Zero-point isotope shift between ¹⁰B⁸⁰Se and ¹¹B⁸⁰Se

The ²Σ⁺ state of ¹⁰B⁸⁰Se, not rotating and with electron spin ignored, is modelled in cm⁻¹ on the whole line by

H = −5.47518 d²/dx² + V, V = 46220y² + 1300y³ − 800y⁵, y = 1 − e⁻ˣ < 1.

Here x = 1.7(r − 1.759) for a bond length r in Å, and the reduced mass 8.89808 u gives the kinetic coefficient K = 5.47518. V was fitted to CCSD(T)/def2-TZVPP energies from 1.54 to 2.08 Å (rms error 0.6 cm⁻¹ about its unrounded minimum) and made to keep a single well outside that range; the rounded numbers define H.

For ¹¹B⁸⁰Se (reduced mass 9.6763 u) V is the same and K = 5.03483. With E(K) the lowest eigenvalue, bound Δ = E(5.47518) − E(5.03483), and the rms spread of r in ¹⁰B⁸⁰Se. All claims are about this model, not about experiment.

Bounds, including derived ones and any figure marked "at least", are rounded outwards (lower ones down, upper ones up). Percentages of Δ come from the printed bounds, and ⟨V⟩ is the printed upper bound less the kinetic energy.

Sturm's theorem gives V ≥ 45604(y + 0.00018)² − 0.11, a Morse curve, so at each K used below

E(K) ≥ 1.00018√(45604K) − K/4 − 0.11.

This is 498.30 for ¹⁰B⁸⁰Se and 477.89 for ¹¹B⁸⁰Se. The state exp(−px − be⁻ˣ) has kinetic energy Kp/2. For ¹⁰B⁸⁰Se, p = 91.42 and b = 91.9 give 250.27048 and ⟨V⟩ ≈ 251.45104, so E ≤ 501.72152, with energy variance 1.631. For ¹¹B⁸⁰Se, p = 95.32 and b = 95.8 give 239.96000 and ⟨V⟩ ≈ 241.21519, so E ≤ 481.17519, with energy variance 1.355. From V ≥ 45600(y + 0.0004)² − 1, the next levels are at least 1486 and 1425.7. Temple's inequality subtracts 1.631/984.28 and 1.355/944.52, leaving the lower bounds 501.71986 and 481.17375.

Subtracting gives 17.1 ≤ Δ ≤ 23.9 with the Morse bound. But H is linear in K, so E(K) is concave, and the slope Δ/0.44035 lies between those of chords reaching a distance h further out on either side, to fictitious masses. Errors in E are then multiplied by 0.44035/h, while curvature costs more as h grows. With h = 0.8, the Morse formula gives E(6.27518) ≥ 533.36 and E(4.23483) ≥ 438.37, so

(533.36 − 501.72152)/0.8 ≤ Δ/0.44035 ≤ (481.17519 − 438.37)/0.8, or 17.4 ≤ Δ ≤ 23.6.

The table repeats this with three grades of bound on E, each also calculated at the fictitious masses. The last multiplies the trial state by a sextic in y (5 ms per mass), which gives [501.720988, 501.720989] and [481.174719, 481.174720] for the two real ones.

Δ from | Morse | Temple | Temple, 7 functions
subtraction | [17.1, 23.9] | [20.5446, 20.5478] | [20.546268, 20.546270]
h = 3 | [17.2, 26.0] | [17.9, 25.7] | [17.9, 25.7]
h = 0.8 | [17.4, 23.6] | [19.4, 22.0] | [19.4, 22.0]
h = 0.2 | [12, 29] | [19.9, 21.3] | [19.9, 21.3]
h = 0.05 | [−11, 50] | [20.06, 21.06] | [20.07, 21.05]
h = 0.01 | [−131, 166] | [20.0, 21.1] | [20.11, 21.00]

With the Morse bound, chords at h = 0.8 narrow the width from 33% of Δ to 30%. With Temple's, subtraction (0.016% of Δ) beats the best chords (4.9%, at h = 0.05). With 7 functions, subtraction (9.7×10⁻⁶% of Δ) beats the best chords (4.3%, at h = 0.01). The table's best ends give 20.546268 ≤ Δ ≤ 20.546270 cm⁻¹. The harmonic rule √46220·(√5.47518 − √5.03483) = 20.65341 is too high by at least 0.10; less the Morse term 0.44035/4 it is 20.54332, too low by at least 0.0029.

The slope dE/dK is ⟨−d²/dx²⟩. Chords to K = 5.47518 ± 0.005, with 11 functions, put it between 45.6856 and 45.7067, so Heisenberg's inequality gives Var x ≥ 1/(4·45.7067). In the other direction, the sum rule Σₙ(Eₙ − E₀)|x₀ₙ|² = 5.47518 gives Var x ≤ 5.47518/(E₁ − E₀). From V ≥ 45600(y + 0.0007)² − 2, E₂ ≥ 2463, and Lehmann's method with 10 functions proves E₁ − E₀ ≥ 995.59. Dividing by the scale 1.7 Å⁻¹, the rms spread of r in ¹⁰B⁸⁰Se lies in [4.350, 4.363] pm. A grid solution has 4.357 pm, with 0.52% of the sum rule beyond n = 1 (both uncertified). The harmonic value 4.3394 pm is too low by at least 0.010 pm.

Gaps and ratios use the printed bounds unless stated. Intermediate decimals and uncertified values are each rounded from full precision.